Temple and Schur bounds for Cu₄ as a butterfly

All 4 sites are Cu²⁺ (s = 1/2). H = Σ J Sᵢ·Sⱼ over 5 bonds (model values, cm⁻¹):
J = 40 on 1–3, 2–3, 2–4
J = 36 on 1–4
J = 30 on 1–2
Bound E(S), the lowest energy of total spin S, and find the ground state's spin.

Bounds are rounded outwards (lower ones down, upper ones up), and the terms of Schur's sum are rounded up. Errors and differences come from the printed numbers.

With S(…) summing spins, H is H₀ = 30 S₁·S₂ + 40 S(1,2)·S(3,4) plus V = −4 S₁·S₄. If S(1,2) and S(3,4) have spins a and b, H₀ has Kambe's levels ε = −5 a(a+1) − 20 b(b+1) + 20 S(S+1) − 22.5. Also −4 S₁·S₄ ≥ −4×(1/2)×(1/2) = −1.

By Weyl, a sector's nth level is at least its nth ε − 1; ρ is this bound for n = 2. Its first Kambe state has ⟨H⟩ = η ≥ E, where each bond of V adds J × projection factors × the dot product of the groups it joins. V's squared elements w to other states follow from 6j symbols, and only nonzero ones are listed. Temple gives E ≥ η − Σw/(ρ − η) if η < ρ. The Schur complement gives E ≥ L if L < ρ and Σ w/(ε − 1 − L) ≤ η − L.

S = 1, 3 multiplets: (a, b) = (1, 1) at ε = −32.5, (0, 1) at −22.5, (1, 0) at 7.5.
  η = −32.5 − 4×(1/2)×(1/2)×(−1) = −31.5, and ρ = −23.5.
  To (0, 1) at −22.5: w = 4²×1/8 = 2
  To (1, 0) at 7.5: w = 4²×1/8 = 2
  Temple: E ≥ −31.5 − 4/8 ≥ −32.000.
  Schur: L = −31.794 works, as 2/8.294 + 2/38.294 ≤ 0.24114 + 0.05223 = 0.29337 ≤ 0.294.

S = 0, 2 multiplets: (a, b) = (1, 1) at ε = −72.5, (0, 0) at −22.5.
  η = −72.5 − 4×(1/2)×(1/2)×(−2) = −70.5, and ρ = −23.5.
  To (0, 0) at −22.5: w = 4²×3/16 = 3
  Temple: E ≥ −70.5 − 3/47 ≥ −70.564.
  Schur: L = −70.564 works, as 3/47.064 ≤ 0.0638 ≤ 0.064.

Diagonalization certifies −31.7568 ≤ E(1) ≤ −31.7567. Errors from that upper end, relative to η − E ≈ −31.5 + 31.7567 = 0.2567, with Schur and Ritz keeping the lowest Kambe states exactly:
  Weyl: ≥ −33.5 (679%)
  Temple: ≥ −32.000 (95%)
  1 state: ≥ −31.794 (15%), ≤ −31.5 (100%)
  2 states: ≥ −31.7578 (0.43%), ≤ −31.716 (16%)
Second-order perturbation theory, −31.5 − 2/10 − 2/40 ≈ −31.7500, is too high by 2.6% of η − E.

For other spins Weyl gives E(2) ≥ 46.5 from (1, 1). So S = 0 is lowest, by between −31.7568 + 70.5 = 38.7432 and −31.7567 + 70.564 = 38.8073 cm⁻¹.